Interstitial ordering on the fluorite lattice, with a hard core, V₂, V₃, V₃′, ε_A and ε_B

The infinite fluorite lattice has sites (0,0,0) of type A and (1,1,−1), (1,1,1) of type B, repeated with periods (2,2,0), (2,0,2) and (0,2,2), with metric R² = x² + y² + z². Each site has an occupation n = 0 or 1, and H = Σ V nᵢnⱼ, counting each pair once, with couplings labelled by symmetry class. No two particles may form a pair of class 1. A particle also costs ε_A on type A and ε_B on type B. The particles model guest atoms in the octahedral (A) and tetrahedral (B) holes of an fcc metal, ignoring any lower symmetry of the host.

class | R² | example | pairs per site
1 | 3 | (0,0,0) to (1,1,1), A–B | 8/3
2 | 4 | (−1,1,1) to (1,1,1), B–B | 2
3 | 8 | (−1,−1,1) to (1,1,1), B–B | 4
3′ | 8 | (0,0,0) to (2,2,0), A–A | 2

Bound the least energy per site E₀ at each filling θ from 0 to close packing, for (V₂, V₃, V₃′, ε_A, ε_B) = (20, 7, −5, 0, 17), (12, 1, 5, 8, 0), (4, −3, −2, 4, 0), (6, 2, 1, 0, 0) and (3, 1, 1, 3, 0).

With spatial averages θ = ⟨n⟩ and P = ⟨nᵢnⱼ⟩, the energy per site is E = 2V₂P₂ + 4V₃P₃ + 2V₃′P₃′ + (1/3)ε_A θ_A + (2/3)ε_B θ_B. An inequality that holds in every state of a small cluster can be averaged over all the cluster's symmetry images. That makes it a linear constraint on these moments in any configuration, periodic or not. Below, a, b, c, … are the values on a cluster's sites, in order, and brackets give the classes of their pairs. Coexisting domains of two structures attain the chord between their points (θ, E). Kanamori's method proves a chord to be E₀ by writing E minus the chord as a sum of nonnegative terms. Overall θ = (θ_A + 2θ_B)/3.

For (20, 7, −5, 0, 17), E = (34/3)θ_B + 40P₂ + 28P₃ − 10P₃′. A search of periodic cells suggests these structures, with moments (θ_A, θ_B, P₂, P₃, P₃′):
I: the empty lattice; (0, 0, 0, 0, 0); θ = 0, E = 0
II: particles on type A and vacancies on type B; (1, 0, 0, 0, 1); θ = 1/3, E = −10
III: vacancies on type A and particles on type B; (0, 1, 1, 1, 0); θ = 2/3, E = 238/3

On the pair a (0,0,0), b (2,2,0) [types AA; in class 3′], L₁ = ⟨a(1−b)⟩ = θ_A − P₃′ ≥ 0.
Chord I–II is exact, as E + 30θ = 10L₁ + (94/3)θ_B + 40P₂ + 28P₃ ≥ 0.
On (−1,−1,1), (1,1,1) [types BB; in class 3], L₂ = ⟨a(1−b)⟩ = θ_B − P₃ ≥ 0.
On the right triangle a (1,−1,1), b (−1,1,1), c (1,1,1) [types BBB; ac, bc in class 2; ab in 3], the integer N = a+b−c has ⟨N⟩ = θ_B and ⟨N²⟩ = 3θ_B − 4P₂ + 2P₃, so N(N−1) ≥ 0 gives L₃ = θ_B − 2P₂ + P₃ ≥ 0.
On (0,0,0), (−1,1,1), (1,1,1) [types ABB; ab, ac excluded; bc in 2], (a+b+c−1)(a+b+c−2) ≥ 0 gives L₄ = 1 − θ_A − 2θ_B + P₂ ≥ 0.
Chord II–III is exact, as E − (268θ − 298/3) = 10L₁ + (5/3)L₂ + (89/3)L₃ + (298/3)L₄ ≥ 0.
Also 2/3 − θ = (1/3)L₄ + (1/3)(1 − P₂), so III is close-packed.

So at chemical potential μ the ground state has θ = 1/3 for −30 < μ < 268. A linear program at fixed θ also bounds E₀, starting from the range that the one-site moments leave each term alone (Fréchet's inequalities). The table gives its bound at the θ of II and III as larger clusters are admitted, and the worst gap there, relative to |E| = 238/3 of III.

θ | 1/3 | 2/3 | gap
each term alone (Fréchet) | −10 | −13/3 | 105%
plus L on ≤ 3 sites | −10 | 238/3 | 0

For (12, 1, 5, 8, 0), E = (8/3)θ_A + 24P₂ + 4P₃ + 10P₃′. The candidates are:
I: θ = 0, E = 0
IV: particles only at (1,1,1), (3,3,3), with periods (4,0,0), (0,4,0), (0,0,4) (12-site cell); (0, 1/4, 0, 0, 0); θ = 1/6, E = 0
V: particles only where x + y + z ≡ 1 mod 4 (3-site cell); (0, 1/2, 0, 1/2, 0); θ = 1/3, E = 2
VI: particles only at (1,1,1), (1,3,1), (3,3,1), (1,1,3), (3,1,3), (3,3,3), with periods (4,0,0), (0,4,0), (0,0,4) (12-site cell); (0, 3/4, 1/2, 1/2, 0); θ = 1/2, E = 14
III: θ = 2/3, E = 28

Chord I–IV is exact, as E = (8/3)θ_A + 24P₂ + 4P₃ + 10P₃′ ≥ 0.
On a (0,0,0), b (−1,−1,1), c (1,−1,1), d (−1,1,1), e (1,1,1) [types ABBBB; ab, ac, ad, ae excluded; bc, bd, ce, de in 2; be, cd in 3], N = a+b+c+d+e has ⟨N⟩ = θ_A + 4θ_B and ⟨N²⟩ = θ_A + 4θ_B + 8P₂ + 4P₃, so (N−1)(N−2) ≥ 0 gives L₅ = 1 − θ_A − 4θ_B + 4P₂ + 2P₃ ≥ 0.
Chord IV–V is exact, as E − (12θ − 2) = 2L₅ + (2/3)θ_A + 16P₂ + 10P₃′ ≥ 0.
On the rhombus a (1,1,−1), b (0,0,0), c (2,2,0), d (1,1,1) [types BAAB; ab, ac, bd, cd excluded; ad in 2; bc in 3′], N = a+b+c+d has ⟨N⟩ = 2θ_A + 2θ_B and ⟨N²⟩ = 2θ_A + 2θ_B + 2P₂ + 2P₃′, so (N−1)(N−2) ≥ 0 gives L₆ = 1 − 2θ_A − 2θ_B + P₂ + P₃′ ≥ 0.
On the square a (−1,−1,1), b (1,−1,1), c (−1,1,1), d (1,1,1) [types BBBB; ab, ac, bd, cd in 2; ad, bc in 3], N = a+b+c+d has ⟨N⟩ = 4θ_B and ⟨N²⟩ = 4θ_B + 8P₂ + 4P₃, so (N−2)(N−3) ≥ 0 gives L₇ = 3 − 8θ_B + 4P₂ + 2P₃ ≥ 0.
Chord V–VI is exact, as E − (72θ − 22) = (32/3)L₄ + (16/3)L₆ + 2L₇ + (14/3)P₃′ ≥ 0.
On the sites of L₂, L₈ = ⟨(1−a)(1−b)⟩ = 1 − 2θ_B + P₃ ≥ 0.
Chord VI–III is exact, as E − (84θ − 28) = (68/3)L₄ + (4/3)L₆ + 4L₈ + (26/3)P₃′ ≥ 0.
So θ = 1/6 for 0 < μ < 12, θ = 1/3 for 12 < μ < 72 and θ = 1/2 for 72 < μ < 84.

For (4, −3, −2, 4, 0), E = (4/3)θ_A + 8P₂ − 12P₃ − 4P₃′. The candidates are:
I: θ = 0, E = 0
V: θ = 1/3, E = −6
III: θ = 2/3, E = −4

Chord I–V is exact, as E + 18θ = 4L₁ + 12L₂ + (10/3)θ_A + 8P₂ ≥ 0.
Chord V–III is exact, as E − (6θ − 8) = 4L₁ + 12L₂ + 8L₄ + (10/3)θ_A ≥ 0.
So θ = 1/3 for −18 < μ < 6.

For (6, 2, 1, 0, 0), E = 12P₂ + 8P₃ + 2P₃′. The candidates are:
I: θ = 0, E = 0
IV: θ = 1/6, E = 0
VII: particles only at (0,0,0), (2,2,0), (2,0,2), (0,2,2), (3,3,3), (1,1,5), with periods (4,4,0), (4,0,4), (0,4,4) (24-site cell); (1/2, 1/8, 0, 0, 1/4); θ = 1/4, E = 1/2
II: θ = 1/3, E = 2
VI: θ = 1/2, E = 10
III: θ = 2/3, E = 20

Chord I–IV is exact, as E = 12P₂ + 8P₃ + 2P₃′ ≥ 0.
On a (1,−1,−1), b (3,−1,−1), c (1,1,−1), d (3,1,−1), e (2,−2,0), f (0,0,0), g (4,0,0), k (2,2,0), l (1,−1,1), m (3,−1,1), o (1,1,1), p (3,1,1) [types BBBBAAAABBBB], add these lines, whose means follow the arrows:
  −(e + f + g + k) → −4θ_A
  −(a + b + c + d + l + m + o + p) → −8θ_B
  ab + ac + al + bd + bm + cd + co + dp + lm + lo + mp + op → 12P₂
  am + ao + bl + bp + cl + cp + dm + do → 8P₃
  ef + eg + fk + gk → 4P₃′
Over 343 allowed states the least sum is −2, so L₉ = 1 − 2θ_A − 4θ_B + 6P₂ + 4P₃ + 2P₃′ ≥ 0.
Chord IV–VII is exact, as E − (6θ − 1) = L₉ + 6P₂ + 4P₃ ≥ 0.
Chord VII–II is exact, as E − (18θ − 4) = 2L₅ + 2L₆ + 2P₂ + 4P₃ ≥ 0.
On (0,0,0), (−1,−1,1), (1,1,1) [types ABB; ab, ac excluded; bc in 3], (a+b+c−1)(a+b+c−2) ≥ 0 gives L₁₀ = 1 − θ_A − 2θ_B + P₃ ≥ 0.
On the sites of L₅, N = 2a+b+c+d+e has ⟨N⟩ = 2θ_A + 4θ_B and ⟨N²⟩ = 4θ_A + 4θ_B + 8P₂ + 4P₃, so (N−2)(N−3) ≥ 0 gives L₁₁ = 3 − 3θ_A − 8θ_B + 4P₂ + 2P₃ ≥ 0.
Chord II–VI is exact, as E − (48θ − 14) = 2L₄ + 2L₆ + 4L₁₀ + 2L₁₁ ≥ 0.
Chord VI–III is exact, as E − (60θ − 20) = 12L₄ + 8L₁₀ + 2P₃′ ≥ 0.
So θ = 1/6 for 0 < μ < 6, θ = 1/4 for 6 < μ < 18, θ = 1/3 for 18 < μ < 48 and θ = 1/2 for 48 < μ < 60.

For (3, 1, 1, 3, 0), E = θ_A + 6P₂ + 4P₃ + 2P₃′. The candidates are:
I: θ = 0, E = 0
IV: θ = 1/6, E = 0
VIII: particles only at (0,0,0), (1,3,1), (1,5,1), with periods (2,0,2), (2,4,−2), (−2,4,2) (12-site cell); (1/4, 1/4, 1/24, 1/24, 1/24); θ = 1/4, E = 3/4
IX: particles only at (1,1,1), (1,3,1), with periods (2,0,2), (2,0,−2), (0,4,0) (6-site cell); (0, 1/2, 1/6, 1/6, 0); θ = 1/3, E = 5/3
VI: θ = 1/2, E = 5
III: θ = 2/3, E = 10

Chord I–IV is exact, as E = θ_A + 6P₂ + 4P₃ + 2P₃′ ≥ 0.
On a (1,−1,−1), b (3,−1,−1), c (1,1,−1), d (3,1,−1), e (2,−2,0), f (0,0,0), g (4,0,0), k (2,2,0), l (1,−1,1), m (3,−1,1), o (1,1,1), p (3,1,1), r (2,0,2) [types BBBBAAAABBBBA], add:
  −2(e + f + g + k) − 4r → −12θ_A
  −2(a + b + c + d) − 5(l + m + o + p) → −28θ_B
  3(lm + lo + mp + op) + 2(al + bm + co + dp) + ab + ac + bd + cd → 24P₂
  3(lp + mo) + 2(am + ao + bl + bp + cl + cp + dm + do) + ad + bc → 24P₃
  4(er + fr + gr + kr) + 2(ef + eg + fk + gk) → 24P₃′
  eo + ep + fm + fp + gl + go + kl + km − (ag + ak + bf + bk + ce + cg + de + df) → 0, in a further class 4, with R² = 11
Over 390 allowed states the least sum is −7, so L₁₂ = 7 − 12θ_A − 28θ_B + 24P₂ + 24P₃ + 24P₃′ ≥ 0.
Chord IV–VIII is exact, as E − (9θ − 3/2) = (6/7)L₅ + (1/7)L₉ + (1/14)L₁₂ ≥ 0.
On the centred tetrahedron a (−1,−1,−1), b (1,1,−1), c (0,0,0), d (1,−1,1), e (−1,1,1) [types BBABB; ac, bc, cd, ce excluded; ab, ad, ae, bd, be, de in 3], N = a+b+c+d+e has ⟨N⟩ = θ_A + 4θ_B and ⟨N²⟩ = θ_A + 4θ_B + 12P₃, so (N−1)(N−2) ≥ 0 gives L₁₃ = 1 − θ_A − 4θ_B + 6P₃ ≥ 0.
On a (1,−1,−1), b (3,−1,−1), c (1,1,−1), d (3,1,−1), e (0,0,0), f (4,0,0), g (2,2,0), k (1,−1,1), l (3,−1,1), m (1,1,1), o (3,1,1), p (2,0,2) [types BBBBAAABBBBA], add:
  −(e + f) − 4(g + p) → −10θ_A
  −(a + b) − 2(c + d + k + l) − 5(m + o) → −20θ_B
  4mo + 2(cm + do + km + lo) + ac + ak + bd + bl → 16P₂
  am + bo + ck + co + dl + dm + ko + lm → 8P₃
  4gp + 2(eg + ep + fg + fp) → 12P₃′
  cp + dp + eo + fm + gk + gl − (af + be + cf + de + el + fk) → 0, in class 4
Over 348 allowed states the least sum is −6, so L₁₄ = 3 − 5θ_A − 10θ_B + 8P₂ + 4P₃ + 6P₃′ ≥ 0.
Chord VIII–IX is exact, as E − (11θ − 2) = (5/6)L₅ + (1/6)L₁₃ + (1/3)L₁₄ ≥ 0.
On the sites of L₁₃, N = a+b+2c+d+e has ⟨N⟩ = 2θ_A + 4θ_B and ⟨N²⟩ = 4θ_A + 4θ_B + 12P₃, so (N−2)(N−3) ≥ 0 gives L₁₅ = 3 − 3θ_A − 8θ_B + 6P₃ ≥ 0.
On the sites of L₉, add:
  −4(e + f + g + k) → −16θ_A
  −4(a + b + c + d + l + m + o + p) → −32θ_B
  2(al + bm + co + dp) + ab + ac + bd + cd + lm + lo + mp + op → 16P₂
  am + ao + bl + bp + cl + cp + dm + do → 8P₃
  2(ef + eg + fk + gk) → 8P₃′
Over 343 allowed states the least sum is −12, so L₁₆ = 3 − 4θ_A − 8θ_B + 4P₂ + 2P₃ + 2P₃′ ≥ 0.
Chord IX–VI is exact, as E − (20θ − 5) = (2/3)L₁ + (1/6)L₁₁ + (1/6)L₁₅ + (4/3)L₁₆ ≥ 0.
Chord VI–III is exact, as E − (30θ − 10) = 6L₄ + L₈ + 3L₁₀ + 2P₃′ ≥ 0.
So θ = 1/6 for 0 < μ < 9, θ = 1/4 for 9 < μ < 11, θ = 1/3 for 11 < μ < 20 and θ = 1/2 for 20 < μ < 30.

The searches whose results were kept took 0.4 s, with candidate clusters and inequalities already listed.